Boundary terms in a cluster bound for the ionic Hubbard model on a chain with four-rings and four sites per cell at n = 1

Spin-½ electrons move on an infinite one-dimensional lattice with sites A, B, C and D in each cell. Each cell's bonds, with the far end's cell offset in brackets, are of four types:
  α: A–D
  β: B–C, C–B(1)
  γ: B–D
  δ: B–D(1), D–B(1)
Coordination numbers are 1 for A, 5 for B, 2 for C, and 4 for D.

  H = −Σ_bonds t T_ij + Σ_sites [(U/2) q_i² + ε q_i],

with T_ij = Σ_σ (c†_iσ c_jσ + h.c.) and q_i = n_i − 1. Here t = 1 and U = 2; ε = 2 on A and B; ε = −2 on C and D. There is n = 1 electron per site, and e is the ground-state energy per site.

Take the cluster A0 B0 C0 D0 B1 D1, with sites numbered 1 to 6 in that order. Sites are named by position, so B1 is site B of cell 1. Which equalities between the means of equivalent operators raise its lower bound on e most, starting from equal weights?

Bounds are rounded outwards (lower ones down, upper ones up). Gaps and percentages come from the printed numbers.

Averaging a ground state over the lattice's symmetries keeps its energy and gives equivalent terms equal means. So if a cluster operator h has the same total coefficient, for each type of term, as one cell of H − μ Σ q_i, then 4e = ⟨h⟩, which is at least the lowest level λ of h over all sectors of particle number and Sᶻ. Each bound has its own best μ, and a cluster's means refer to a mixture of the lowest states of h with the right density. The cluster has the bonds α 14, β 23 35, γ 24 56, δ 26 45. Equal weights give
  h = −(T_14 + T_23 + T_26 + T_35 + T_45) − 0.5(T_24 + T_56) + (q_1² + q_3²) + 0.5(q_2² + q_4² + q_5² + q_6²) + 2 q_1 + (q_2 + q_5) − 2 q_3 − (q_4 + q_6) − μ[(q_1 + q_3) + 0.5(q_2 + q_4 + q_5 + q_6)],
and e ≥ −2.0105 at μ ≈ 0.21. The largest sector has 400 states. Some of the means that should agree are (uncertified)
  q_2² 0.644, q_5² 0.698;
  q_2 −0.578, q_5 −0.652;
  q_4² 0.622, q_6² 0.716;
  q_4 0.546, q_6 0.684;
  T_23 0.772, T_35 0.905;
  T_24 0.164, T_56 0.200;
  T_26 1.341, T_45 1.039.

Upper bounds come from trial states. Uncorrelated sites, filled at random so as to minimize just the on-site terms, have energy −1. A Hartree–Fock state with no appreciable local spins and about equal densities on equivalent sites gives e ≤ −1.7490. Matrix-product states of bond dimension 16, 40 and 100 give e ≤ −1.7493, −1.7558 and −1.7563. A gap is the distance from a lower bound to −1.7563, relative to the energy −1 + 1.7563 = 0.7563 gained over the uncorrelated sites.

If operators F and G are equivalent in the lattice, a multiple of F − G may be added to h, and the best one forces ⟨F⟩ = ⟨G⟩. We write X_ij = Σ_σ (c†_iσ c_jσ + h.c.)(n_i,−σ − ½) and Y_ij = Σ_σ (c†_iσ c_jσ + h.c.)(n_i,−σ − n_j,−σ)². For the five types of operator whose means disagree most, among simple ones on up to three orbitals, imposing just the most violated relation gives
  Y_26 − Y_45, with mean 0.394: e ≥ −1.9979;
  T_26 − T_45, with mean 0.302: e ≥ −2.0030;
  q_2 T_45 − q_5 T_26, with mean 0.277: e ≥ −2.0051;
  q_5² T_26 − q_2² T_45, with mean 0.271: e ≥ −2.0046;
  q_3² T_26 − q_3² T_45, with mean 0.242: e ≥ −2.0023.
Each step below makes such trials and keeps the best, reoptimizing all coefficients. An arrow is a translation, and ~ another symmetry.
step | F | G | their sites | ⟨F⟩, ⟨G⟩ before | both after | lower bound | its rise as a share of the starting gap
1 | Y_26 | Y_45 | B0 D1 ~ D0 B1 | 1.244, 0.850 | 1.014 | −1.9979 | 5.0%
2 | q_6 | q_4 | D1 → D0 | 0.762, 0.499 | 0.604 | −1.9647 | 13%
3 | T_56 | T_24 | B1 D1 → B0 D0 | 0.577, 0.103 | 0.263 | −1.9537 | 4.3%
4 | T_34 | T_36 | C0 D0 ~ C0 D1 | −0.333, −0.505 | −0.406 | −1.9473 | 2.5%
5 | q_5² T_26 | q_2² T_45 | B1 B0 D1 ~ B0 D0 B1 | 0.870, 0.798 | 0.836 | −1.9452 | 0.8%
6 | X_23 | X_53 | B0 C0 ~ B1 C0 | −0.214, −0.260 | −0.241 | −1.9440 | 0.5%
7 | q_2 T_35 | q_5 T_23 | B0 C0 B1 ~ B1 B0 C0 | −0.537, −0.574 | −0.556 | −1.9437 | 0.1%
8 | Y_35 | Y_23 | C0 B1 ~ B0 C0 | 0.631, 0.607 | 0.618 | −1.9433 | 0.2%
9 | q_5² T_24 | q_2² T_56 | B1 B0 D0 ~ B0 B1 D1 | 0.301, 0.283 | 0.293 | −1.9429 | 0.2%
10 | q_4² T_25 | q_6² T_25 | D0 B0 B1 ~ D1 B0 B1 | 0.268, 0.252 | 0.260 | −1.9426 | 0.1%
11 | T_26 | T_45 | B0 D1 ~ D0 B1 | 1.216, 1.206 | 1.211 | −1.9424 | 0.1%
12 | q_4² q_5² | q_2² q_6² | D0 B1 ~ B0 D1 | 0.552, 0.539 | 0.548 | −1.9416 | 0.3%

At step 2 the largest mismatch, 0.359 between q_6 T_23 and q_4 T_35, would have gained 0.0136, against 0.0332 for the one kept. Steps 1, 4, 5, 6, 7, 8, 9, 10 and 12 bring in operators that h did not contain. Rounded to three decimals, the final certificate, at μ = 0.973, adds to h
  0.144(Y_26 − Y_45) + 1.504(q_6 − q_4) + 0.249(T_56 − T_24) + 0.182(T_34 − T_36) + 0.044(q_5² T_26 − q_2² T_45) + 0.082(X_23 − X_53) + 0.031(q_2 T_35 − q_5 T_23) + 0.083(Y_35 − Y_23) + 0.11(q_5² T_24 − q_2² T_56) + 0.105(q_4² T_25 − q_6² T_25) + 0.391(T_26 − T_45) + 0.435(q_4² q_5² − q_2² q_6²).
With 0, 1, 2, … electrons the lowest levels are about 7.89, 3.04, −1.47, −4.90, −7.57, −7.766, −7.766, −7.70, −7.20, −6.39, −4.86, −2.54, 0.11. The proved minimum gives e ≥ −7.7664/4 = −1.9416.

Optimizing the weights of H's terms imposes 7 relations and gives −1.9432. Whole families, with S_i the spin at i, P_ij = c†_i↑ c†_i↓ c_j↓ c_j↑ + h.c., S_ij = ½ c†_i σ c_j + h.c. (σ being the Pauli matrices) and R_kij = c†_k↑ c†_k↓ (c_i↓ c_j↑ + c_j↓ c_i↑) + h.c., add to that:
family | more relations | lower bound | share of that gap closed
+ q_k T_ij | 14 | −1.9416 | 0.9%
+ q_k² T_ij | 14 | −1.9416 | 0.9%
+ X_ij | 10 | −1.9416 | 0.9%
+ T_ij | 1 | −1.9416 | 0.9%
+ R_kij | 14 | −1.9417 | 0.8%
+ S_k·S_ij | 14 | −1.9423 | 0.5%
+ q_k S_i·S_j | 14 | −1.9424 | 0.4%
+ q_k² S_i·S_j | 14 | −1.9425 | 0.4%
+ Y_ij | 4 | −1.9425 | 0.4%
+ q_i q_j | 4 | −1.9426 | 0.3%
+ q_i q_j² | 10 | −1.9427 | 0.3%
+ S_i·S_j | 4 | −1.9427 | 0.3%
+ P_ij | 4 | −1.9428 | 0.2%
+ q_i² q_j² | 4 | −1.9431 | 0.1%
+ the families on up to two orbitals together | 41 | −1.9414 | 1.0%
+ the families on up to three orbitals together | 129 | −1.9414 | 1.0%
The first eight families' largest mismatches at the optimized weights are q_5 T_36 0.223 against q_2 T_34 0.178; q_6² T_34 −0.245 against q_4² T_36 −0.290; X_34 −0.154 against X_36 −0.181; T_34 −0.373 against T_36 −0.439; R_625 0.119 against R_425 0.084; S_6·S_23 0.104 against S_4·S_35 0.087; q_6 S_3·S_4 −0.008 against q_4 S_3·S_6 −0.012; q_6² S_3·S_4 −0.009 against q_4² S_3·S_6 −0.013.
The family q_k q_i q_j, with four relations, gains next to nothing alone and has no row. The last row took 2 s from a warm start, and the twelve chosen relations reach 99.7% of its gain over their starting point.

The gap 0.1851 of the best bound splits among the terms of H by the difference of their uncertified means:
term | coefficient per site | mean in the bound | in the best trial state | part of the gap
q_i² on A | 0.25 | 0.7735 | 0.8264 | 0.013
q_i on A | 0.5 | −0.7623 | −0.8189 | −0.028
q_i² on B | 0.25 | 0.6774 | 0.6698 | −0.002
q_i on B | 0.5 | −0.6241 | −0.6144 | 0.005
q_i² on C | 0.25 | 0.8089 | 0.8022 | −0.002
q_i on C | −0.5 | 0.7953 | 0.7883 | 0.004
q_i² on D | 0.25 | 0.6511 | 0.6884 | 0.009
q_i on D | −0.5 | 0.5911 | 0.6450 | −0.027
T_ij on α bonds | −0.25 | 0.9226 | 1.0609 | −0.035
T_ij on β bonds | −0.5 | 0.7480 | 0.7623 | −0.007
T_ij on γ bonds | −0.25 | 0.2895 | 0.4698 | −0.045
T_ij on δ bonds | −0.5 | 1.2114 | 0.6119 | 0.300

Result: −1.9414 ≤ e ≤ −1.7563, a gap of 24%. The lower bound comes from adding the families on up to two orbitals together, by a separate certificate that is not shown.